The magnetization curve of a spin-½ Heisenberg strip with three sites, one square and one pendant spin per cell

Each cell n ∈ ℤ has spins aₙ, bₙ and cₙ of length ½ (ħ = 1), and

H = H₀ − h Sᶻ_total, with H₀ = Σₙ [0.5 (aₙ·bₙ + cₙ·cₙ₊₁) + aₙ·cₙ + cₙ·aₙ₊₂].

Bound M, the ground state's Sᶻ per cell, for h ≥ 0.

Bounds on energies, M and h are rounded outwards (lower ones down, upper ones up). Widths come from the printed bounds.

Let e(h) be the ground-state energy per cell. At h = 1.75, the translates of

K = 0.5 a₂·b₂ + a₂·c₂ + c₁·a₃ + 0.5 c₁·c₂ − 0.9 aᶻ₂ − 0.85 aᶻ₃ − 1.75 bᶻ₂ − cᶻ₁ − 0.75 cᶻ₂

add up to H. The lowest sectors of K begin at −0.973 for total Sᶻ = −½ (10 states), −2.427 for ½ (10), −2.395 for 3/2 (5) and −1.875 for 5/2 (1). So e(1.75) ≥ −2.427.

Below, L ≤ e comes in the same way from clusters of up to ten spins, with the best added operator that cancels between translates. These are separate certificates, which are not printed, and L(1.75) = −2.22 improves on the bound from K. A matrix-product state with ⟨H₀⟩ ≤ ε and magnetization m (both rounded safely) gives e ≤ U = ε − hm, rounded up. Reversing all spins shows that M ≥ 0 for h > 0. A ground state at h is a trial state at h′, so (h′ − h)M ≤ U(h) − L(h′), and the best h′ on each side gives the last column. A cluster certificate proves M = 1.5 for h > 2.702.

h | ε | m | U | L | proved M
0 | −1.0903 | 0 | −1.0903 | −1.142 | within ±0.49
0.25 | −1.0508 | 0.3826 | −1.1464 | −1.212 | 0.01 to 0.63
0.5 | −1.007 | 0.5039 | −1.2589 | −1.337 | 0.23 to 0.71
0.75 | −0.9468 | 0.6002 | −1.3969 | −1.463 | 0.36 to 0.79
1 | −0.867 | 0.6916 | −1.5586 | −1.612 | 0.46 to 0.87
1.25 | −0.7705 | 0.7774 | −1.7422 | −1.788 | 0.55 to 0.96
1.5 | −0.6486 | 0.866 | −1.9476 | −1.991 | 0.67 to 1.05
1.75 | −0.4907 | 0.963 | −2.1759 | −2.22 | 0.77 to 1.15
2 | −0.2869 | 1.0716 | −2.4301 | −2.47 | 0.87 to 1.25
2.25 | −0.0376 | 1.1889 | −2.7126 | −2.749 | 0.98 to 1.33
2.5 | 0.2518 | 1.3106 | −3.0247 | −3.055 | 1.10 to 1.41
2.75 | 0.75 | 1.5 | −3.375 | −3.375 | 1.5

The trial magnetization rises at every step of this grid until it saturates.

At h = 1.25, the rows 0.75 and 1.75 give (−1.463 + 1.7422)/0.5 ≤ M ≤ (−1.7422 + 2.22)/0.5. That interval depends on the cluster (a run of sites in the order a₁, b₁, c₁, a₂, …) as follows. The row c₁…a₃ beats the −2.427 of K on the same cluster, because K has only simple weights and no other added operator.

best of up to three clusters of each length, by the sum of both L | L(0.75) | L(1.75) | M(1.25) | width, as a part of saturation | time
c₁…a₃ | −1.929 | −2.426 | 0 to 1.37 | 91% | 0.09 s
b₁…a₃ | −1.926 | −2.426 | 0 to 1.37 | 91% | 0.1 s
a₁…a₃ | −1.526 | −2.304 | 0.43 to 1.13 | 47% | 0.2 s
c₁…a₄ | −1.493 | −2.285 | 0.49 to 1.09 | 40% | 0.5 s
a₁…c₃ | −1.486 | −2.238 | 0.51 to 1.00 | 33% | 2 s
first table (up to 10 spins) | −1.463 | −2.22 | 0.55 to 0.96 | 27% | 12 s

The rounded table can't prove an exactly flat plateau, but it limits how wide one can be. A state of magnetization M has ⟨H₀⟩ ≥ L + hM for every row of the first table. To be a ground state it must lie at or below every trial energy, which is possible only between the fields listed here for chosen values of M.

M | ⟨H₀⟩ ≥ | lowest h | highest h
0 | −1.142 | 0 | (−1.0508 + 1.142)/0.3826 ≤ 0.24
1/2 | −1.087 | (−1.087 + 1.0903)/0.5 ≥ 0.006 | (−0.7705 + 1.087)/(0.7774 − 0.5) ≤ 1.15
1 | −0.47 | (−0.47 + 0.7705)/(1 − 0.7774) ≥ 1.34 | (−0.0376 + 0.47)/(1.1889 − 1) ≤ 2.29